Entropy of multiple bonds with restricted valence on the square lattice

Each edge of the infinite square lattice has a bond order from 0 to 2, and the four orders at a vertex must sum to 4 or 6. All such assignments have weight 1. Bound κ = lim Z^(1/N), where Z sums these weights on a rectangle of N vertices, with the outgoing edges free. The entropy per vertex is ln κ.

Bounds are rounded outwards (lower ones down, upper ones up), and the gaps between them come from the printed numbers.

Let λₙ and μₙ be the growth factors of Z per row on an open strip and on a cylinder, with rows of n vertices. Building Z column by column instead uses a matrix S that is symmetric, because the weights are mirror symmetric. Rayleigh's principle for S, with half of a strip as trial vector, gives κ^(n−m) ≥ λₙ/λₘ for even m < n, and tr Sⁿ gives κⁿ ≤ μₙ for even n (Calkin–Wilf).

Each growth factor is the top eigenvalue of a transfer matrix T, in which a row stands for the n edges that lead to the next. Rows equivalent under spatial symmetry form one class. Entry (i, j) sums the weights of all rows of class j that can follow one of class i. Rows that are forbidden, or that nothing can follow, are left out.

With no vertices a row is one free edge, so λ₀ = 3.
Strip of 1, on 0, 1, 2: T = [1 2 4; 2 4 4; 4 4 4] has the characteristic factor x³ − 9x² − 12x + 16, so λ₁ ≈ 10.037.
Strip of 2, on 00, 01, 02, 11, 12, 22: T = [1 2 4 2 6 6; 1 4 4 3 9 5; 2 4 7 3 7 5; 2 6 6 6 10 6; 3 9 7 5 11 5; 6 10 10 6 10 6] maps (28, 34, 35, 46, 49, 57) to (964, 1168, 1203, 1578, 1689, 1966), so 1578/46 ≤ λ₂ ≤ 1966/57. Numerically, λ₂ ≈ 34.417.
Cylinder of 2, joined both ways round, on 00, 01, 02, 11, 12, 22: T = [1 0 2 2 0 4; 0 3 0 0 6 0; 1 0 4 2 0 3; 2 0 4 4 0 4; 0 6 0 0 7 0; 4 0 6 4 0 4] has the characteristic factor x⁴ − 13x³ − 4x² + 50x − 32, so μ₂ ≈ 13.027.
Strip of 3, on 000, 001, 002, 010, 011, 012, 020, 021, 022, 101, 102, 111, 112, 121, 122, 202, 212, 222: T = [1 2 4 0 2 2 1 2 6 1 4 2 6 2 8 4 4 9; 1 3 3 1 3 5 1 5 6 2 5 3 7 4 13 2 5 7; 2 3 5 1 5 5 3 6 12 1 3 3 7 4 11 2 3 8; 0 2 2 1 2 6 0 2 2 2 6 2 8 2 8 4 9 6; 1 3 5 1 5 6 1 3 6 3 7 4 13 4 10 5 7 8; 1 5 5 3 6 12 1 6 7 3 7 4 11 4 12 3 8 6; 1 2 6 0 2 2 0 0 2 2 8 2 8 1 4 9 6 6; 1 5 6 1 3 6 0 2 3 4 13 4 10 2 9 7 8 6; 3 6 12 1 6 7 1 3 8 4 11 4 12 3 9 8 6 8; 1 4 2 2 6 6 2 8 8 4 4 4 10 9 14 1 4 7; 2 5 3 3 7 7 4 13 11 2 3 5 7 7 15 1 3 6; 2 6 6 2 8 8 2 8 8 4 10 9 14 6 16 4 7 8; 3 7 7 4 13 11 4 10 12 5 7 7 15 8 14 3 6 8; 2 8 8 2 8 8 1 4 6 9 14 6 16 6 12 7 8 7; 4 13 11 4 10 12 2 9 9 7 15 8 14 6 15 6 8 7; 4 4 4 4 10 6 9 14 16 1 2 4 6 7 12 1 2 6; 4 10 6 9 14 16 6 16 12 4 6 7 12 8 16 2 6 6; 9 14 16 6 16 12 6 12 16 7 12 8 16 7 14 6 6 9] maps (11, 14, 15, 12, 17, 18, 11, 16, 19, 17, 18, 23, 25, 23, 27, 18, 26, 31) to (1328, 1650, 1749, 1424, 1982, 2158, 1296, 1884, 2266, 2039, 2105, 2679, 2902, 2703, 3161, 2149, 3089, 3658), so 2902/25 ≤ λ₃ ≤ 1328/11. Numerically, λ₃ ≈ 117.72.
Cylinder of 3, on 000, 001, 002, 011, 012, 022, 111, 112, 122, 222: T = [1 0 3 3 0 6 0 6 0 5; 0 3 0 0 10 0 2 0 11 0; 1 0 4 4 0 7 0 7 0 4; 1 0 4 6 0 7 0 11 0 5; 0 5 0 0 14 0 3 0 11 0; 2 0 7 7 0 9 0 9 0 4; 0 6 0 0 18 0 5 0 15 0; 2 0 7 11 0 9 0 14 0 5; 0 11 0 0 22 0 5 0 14 0; 5 0 12 15 0 12 0 15 0 5] has the characteristic factor x⁶ − 39x⁵ − 83x⁴ + 908x³ − 318x² − 679x − 114, so μ₃ ≈ 40.501.

Each eigenvalue lies between a Rayleigh quotient and the largest ratio (Tv)ᵢ/vᵢ of a positive vector (Collatz–Wielandt), and what follows uses those enclosures unrounded, or the exact values. The table skips some odd n, takes the best m, and gives the least gap so far in ln κ over the entropy, Δ ≈ 1.23 per vertex.
n | m | κ ≥ | κ ≤ | gap/Δ | time
1 | 0 | 3.3455 | – | – | <0.01 s
2 | 0 | 3.3871 | 3.6093 | 5.2% | <0.01 s
3 | 2 | 3.4203 | – | 4.4% | <0.01 s
4 | 2 | 3.4210 | 3.4294 | 0.20% | <0.01 s
5 | 4 | 3.4215 | – | 0.19% | <0.01 s
6 | 4 | 3.42157 | 3.42216 | 0.014% | <0.01 s
8 | 6 | 3.421586 | 3.421641 | 0.0013% | 0.08 s
10 | 8 | 3.4215868 | 3.4215928 | 0.00014% | 0.9 s
12 | 10 | 3.42158683 | 3.42158755 | 1.7×10⁻⁵% | 14 s

Parity matters here: λ₂/λ₁ = 3.4291 exceeds κ. The trial vector may also weight the states 0, 1, 2 along each side of the strip: (7, 9, 10) lifts √(λ₂/λ₀) from 3.3871 to 3.4181, and (7, 9, 10) lifts √(λ₄/λ₂) from 3.421061 to 3.421573.

Altogether 1.23010442 ≤ ln κ ≤ 1.23010464. With activities exp(∓0.002/2) for state 2, μ₁₂ gives κ ≤ 3.41871033 and κ ≤ 3.42446814. By convexity, with κ ≥ 3.42158683, its share ρ of the edges obeys 0.42052 ≤ ρ ≤ 0.42088.